Three proposed lower bounds for Br¹⁹⁺

In atomic units and in the continuum, 16 electrons around a fixed charge 35 have H = Σ (pᵢ²/2 − 35/rᵢ) + Σ 1/rᵢⱼ, with 120 pairs. E is the lowest energy.
Test these claims.
(a) 1/rᵢⱼ ≥ 1/(rᵢ + rⱼ) ≥ (1/rᵢ + 1/rⱼ)/4 reduces the nuclear charge by 15/4, and filling shells gives E ≥ −31.25²·(2 + 8/4 + 6/9)/2.
(b) The shells hold 2, 8, 6. Drop the repulsion within each shell, and let the lower shells screen the nucleus: E ≥ −2·35²/2 − 8·33²/8 − 6·25²/18.
(c) The shells hold 2, 8, 6. Each electron is screened by those in lower shells and by half of the others in its own, so E ≥ −2·34.5²/2 − 8·29.5²/8 − 6·22.5²/18.

Final and intermediate bounds are rounded outwards (lower ones down, upper ones up) unless marked otherwise. The gap comes from the printed bounds.

1. A trial state. For this bound, take the filling 1s² 2p⁶ 2s² 3d⁶, which needn't be the atom's own. Average over determinants and drop exchange. By Newton's theorem each pair repels by at most ⟨1/r⟩ of its later member, so each subshell sees a point charge Z* and can be hydrogenic. Within a nodeless one there is a further factor 1 − C(4n, 2n)/16ⁿ, at most 5/8 for 1s, 0.73 for 2p and 0.78 for 3d. Some combination of hydrogenic 1s and 2s is orthogonal to the 1s already chosen, and serves as 2s with energy at most −Z*²/8.
1s²: Z* = 35 − 5/16 = 34.6875, energy −2·34.6875²/2 ≤ −1203.2
2p⁶: Z* = 35 − 2 − 2.5·0.73 = 31.175, energy −6·31.175²/8 ≤ −728.9
2s²: Z* = 35 − 8 − 0.5 = 26.5, energy −2·26.5²/8 ≤ −175.5
3d⁶: Z* = 35 − 10 − 2.5·0.78 = 23.05, energy −6·23.05²/18 ≤ −177.1
The sum gives E ≤ −2284.7.

2. A bound that holds. Without repulsion the levels −1225/(2n²) fill as 2, 8, 6, so E ≥ −(1225/2)·(2 + 8/4 + 6/9) = −8575/3 ≥ −2858.4.

3. The claims.
(a) comes to −2278.7 (rounded down), and is false: the trial state lies at least 6 below it. The second inequality is reversed: at the radii 1/35 and 9/35 its sides are 3.50 and 9.72.
(b) comes to about −2522.3, which the bounds here don't decide. The argument fails. A point charge at the nucleus can repel more than the electron that it stands for: 1/r₁₂ ≥ 1/r₂ fails whenever electron 1 is on the far side.
(c) comes to −2229.3 (rounded down), and is false: the trial state lies at least 55.4 below it. Newton's theorem makes that the most screening, not the least, so the number is an upper bound.

Result: −2858.4 ≤ E ≤ −2284.7. The gap is 25.1% of the trial state's total binding, 2284.7.